BN¹¹⁺ at a bond length of 0.5, lowest π state: from a local energy fitted at a few configurations to a proof

An electron moves around two fixed nuclei on the z axis: A, of charge 7, at z = −0.25, and B, of charge 5, at z = 0.25. Its distances are a from A and b from B. E is the lowest level with angular momentum 1 about the z axis. In atomic units, without the constant Coulomb energy between A and B,
  H = −∇²/2 + V, with V = −7/a − 5/b.
A large variational calculation gives E ≈ −14.03384 (computed), and the continuum for this symmetry starts at 0. The task is to prove a lower bound without a basis set.

The configurations are |a − b| ≤ 0.5 ≤ a + b. Let c = (a² + b² − 0.25)/(2ab), the cosine of the angle between the directions to A and B. The lowest state is unique and has no nodes beyond those that its symmetry forces, so it is χ times a function of a and b, where χ = x + iy. As ∇²χ = 0, ∇²(χf) = χΔf, where Δf = ∇²f + 2∇χ·∇f/χ. Then
  |∇a|² = 1, |∇b|² = 1, ∇a·∇b = c, Δa = 4/a, Δb = 4/b.

The local energy of φ = χ exp(−S) is
  W = Hφ/φ = V + ΔS/2 − |∇S|²/2.
For any state ψ of this form, integration by parts gives ⟨ψ|H − W|ψ⟩ = ∫|∇ψ − ψ∇φ/φ|²/2 ≥ 0, so E ≥ inf W (Barta's inequality). Here S must be finite inside the region. It may have cusps, but no kink across a surface, which would add a delta function to W. It is easy to choose the coefficients that maximize the lowest W on a sample of configurations, but that proves nothing, since the optimum tends to push W down wherever it is not sampled. So minimize W numerically to find a counterexample, a simple configuration where W is lower, add it to the sample, and optimize again. The coefficients are rounded one at a time, optimizing the rest again. Rounding can lower W a little. The final bound is a round number just below inf W, and its gap to E comes from the printed numbers. Where W can diverge, the constraint is that its leading coefficient is not negative. Limits are for ε → 0⁺.

Take S = αa + βb + γ(a − b)⁴ + δ(a − b)⁶, for which
  W = (2α − 7)/a + 8γ(a − b)³/a + 12δ(a − b)⁵/a + (2β − 5)/b − 8γ(a − b)³/b − 12δ(a − b)⁵/b + 12γ(a − b)² + 30δ(a − b)⁴ − 12γc(a − b)² − 30δc(a − b)⁴ − (α + 4γ(a − b)³ + 6δ(a − b)⁵)²/2 − (β − 4γ(a − b)³ − 6δ(a − b)⁵)²/2 − c(α + 4γ(a − b)³ + 6δ(a − b)⁵)(β − 4γ(a − b)³ − 6δ(a − b)⁵).
The last two terms of S were picked by scanning about 30 simple ones, with constants sized from the variational wave function. That scan already optimized S over all configurations, and proved E ≥ −14.89 with
  S = 3.1a + 2b − 3.5(a − b)⁴ + 6(a − b)⁶.
Here the coefficients are found again from a sample, and the known optimum's gap to E sets how finely to round, and when to stop.

Begin with a sample of typical configurations, drawn at random from the variational wave function and moved to the nearest points of a coarse grid:
  a = 0.5, b = 0.5 (in the midplane): W = −α²/2 − αβ/2 − β²/2 + 4α + 4β − 24
  a = 0.75, b = 0.75 (in the midplane): W = −α²/2 − 7αβ/9 − β²/2 + 8α/3 + 8β/3 − 16
  a = 0.375, b = 0.625 (on the side of A): W ≈ −26.67 + 5.333α + 3.2β + 0.1667γ + 0.03438δ − (0.7071α + 0.4243β − 0.01768γ − 0.001657δ)² − (0.5657β + 0.03536γ + 0.003315δ)²
  a = 0.625, b = 0.875 (on the side of A): W ≈ −16.91 + 3.2α + 2.286β + 0.07143γ + 0.01473δ − (0.7071α + 0.5859β − 0.007576γ − 0.0007103δ)² − (0.3959β + 0.02474γ + 0.00232δ)²
  a = 0.1, b = 0.6 (on the axis, on the side of A): W = −α²/2 − αβ − β²/2 + 20α + 10β/3 − 25γ/3 − 25δ/8 − 235/3

Round 1. The best coefficients for the sample are about δ = −130, γ = 46, β = 2.2 and α = 2.6, and the lowest W in it is then −13.46. That is above the computed E, so W must be lower somewhere else.
A counterexample is a = 0.01, b = 0.49 (between A and B, on the side of A), where
  W ≈ −710.2 + 200α + 4.082β − 81.14γ − 26.77δ − (0.7071α − 0.7071β − 0.6256γ − 0.2162δ)².
With these coefficients that is −434. Add it to the sample.

Round 2. The best coefficients for the sample are about δ = −140, γ = 44, β = 2.1 and α = 2.7, and the lowest W in it is then −13.49. That is above the computed E, so W must be lower somewhere else.
A counterexample is a = 0.025, b = 0.475 (between A and B, on the side of A), where
  W ≈ −290.5 + 80α + 4.211β − 22.77γ − 5.931δ − (0.7071α − 0.7071β − 0.5155γ − 0.1566δ)².
With these coefficients that is −237. Add it to the sample.

Round 3. The best coefficients for the sample are about δ = −150, γ = 36, β = 1.85 and α = 3, and the lowest W in it is then −13.59. That is above the computed E, so W must be lower somewhere else.
A counterexample is a = 0.45, b = 0.05 (between A and B, on the side of B), where
  W ≈ −116 + 4.44α + 40β − 5.26γ − 0.649δ − (0.707α − 0.707β + 0.362γ + 0.0869δ)².
With these coefficients that is −121. Add it to the sample.

Round 4. The best coefficients for the sample are about δ = 16, γ = −6.2, β = 1.59 and α = 3.5, and the lowest W in it is then −14.40.
A counterexample is a = 0.5 + ε, b = ε (at B), where
  εW → 2β − γ − 3δ/8 − 5.
With these coefficients that is −1.6, so W → −∞. Add it to the sample.

Round 5. The best coefficients for the sample are about δ = 7.5, γ = −4.4, β = 1.71 and α = 3.39, and the lowest W in it is then −14.45.
A counterexample is a = 0.4, b = 0.1 (between A and B, on the side of B), where
  W ≈ −67.5 + 5α + 20β + 0.54γ + 0.267δ − (0.707α − 0.707β + 0.153γ + 0.0206δ)².
With these coefficients that is −17.17. Add it to the sample.

Round 6. The best coefficients for the sample are about δ = 3.7, γ = −2.6, β = 1.9 and α = 3.2, and the lowest W in it is then −14.48.
A counterexample is a = 0.6, b = 0.1 (on the axis, on the side of B), where
  W = −α²/2 − αβ − β²/2 + 10α/3 + 20β − 25γ/3 − 25δ/8 − 185/3.
With these coefficients that is −15.90. Add it to the sample.

Round 7. The best coefficients for the sample are about δ = 2.8, γ = −2.5, β = 1.9 and α = 3.2, and the lowest W in it is then −14.49.
A counterexample is a = 0.6, b = 0.27 (on the side of B), where
  W ≈ −30.185 + 3.3333α + 7.4074β − 0.016537γ + 0.059274δ − (0.70711α + 0.39917β + 0.044266γ + 0.0072308δ)² − (0.58367β − 0.083901γ − 0.013705δ)².
With these coefficients that is −15.47. Add it to the sample.

Round 8. The best coefficients for the sample are about δ = 0.3, γ = −1.3, β = 2.14 and α = 3.02, and the lowest W in it is then −14.68.
A counterexample is a = 0.1, b = 0.5 (on the side of A), where
  W ≈ −80 + 20α + 4β − 2.37γ − 0.292δ − (0.707α + 0.0707β − 0.163γ − 0.0391δ)² − (0.704β + 0.18γ + 0.0432δ)².
With these coefficients that is −15.88. Add it to the sample.

Round 9. The best coefficients for the sample are about δ = 2.1, γ = −1.9, β = 2.11 and α = 3.05, and the lowest W in it is then −14.68.
A counterexample is a = 0.3, b = 0.7 (on the side of A), where
  W ≈ −30.48 + 6.667α + 2.857β − 0.5638γ − 0.06949δ − (0.7071α + 0.5556β − 0.03879γ − 0.00931δ)² − (0.4374β + 0.112γ + 0.02687δ)².
With these coefficients that is −15.22. Add it to the sample.

Round 10. The best coefficients for the sample are about δ = 5.1, γ = −3, β = 2.06 and α = 3.1, and the lowest W in it is then −14.70.
A counterexample is a = 0.8, b = 0.3 (on the axis, on the side of B), where
  W = −α²/2 − αβ − β²/2 + 5α/2 + 20β/3 − 25γ/12 − 25δ/32 − 305/12.
With these coefficients that is −14.98. Add it to the sample.

Round 11. The best coefficients for the sample are about δ = 4.4, γ = −2.9, β = 2.07 and α = 3.1, and the lowest W in it is then −14.71.
A counterexample is a = 0.4, b = 0.7 (on the side of A), where
  W ≈ −24.64 + 5α + 2.857β + 0.07714γ + 0.03819δ − (0.7071α + 0.5051β − 0.02182γ − 0.002946δ)² − (0.4949β + 0.05345γ + 0.007215δ)².
With these coefficients that is −14.91. Add it to the sample.

Round 12. The best coefficients for the sample are about δ = 9.6, γ = −5, β = 1.96 and α = 3.2, and the lowest W in it is then −14.79.
A counterexample is a = 0.62, b = 0.35 (on the side of B), where
  W ≈ −25.576 + 3.2258α + 5.7143β + 0.16105γ + 0.043634δ − (0.70711α + 0.41856β + 0.022718γ + 0.0024842δ)² − (0.56992β − 0.044871γ − 0.0049066δ)².
With these coefficients that is −15.08. Add it to the sample.

Round 13. The best coefficients for the sample are about δ = 6.3, γ = −3.6, β = 2 and α = 3.08, and the lowest W in it is then −14.83.
No configuration is much lower now. With S = 3.08a + 2b − 3.6(a − b)⁴ + 6.3(a − b)⁶, the inequality W ≥ −14.9, with its denominators cleared, was verified rigorously for all configurations by Bernstein subdivision. That proves E ≥ −14.9, which leaves a gap of 0.87 to the computed E. This bound is worse than the −14.89 that the scan had already proved. Without rounding, the lowest W in the sample could reach −14.81 (computed). So no coefficients can give more than about that, and the rest of the gap needs more terms.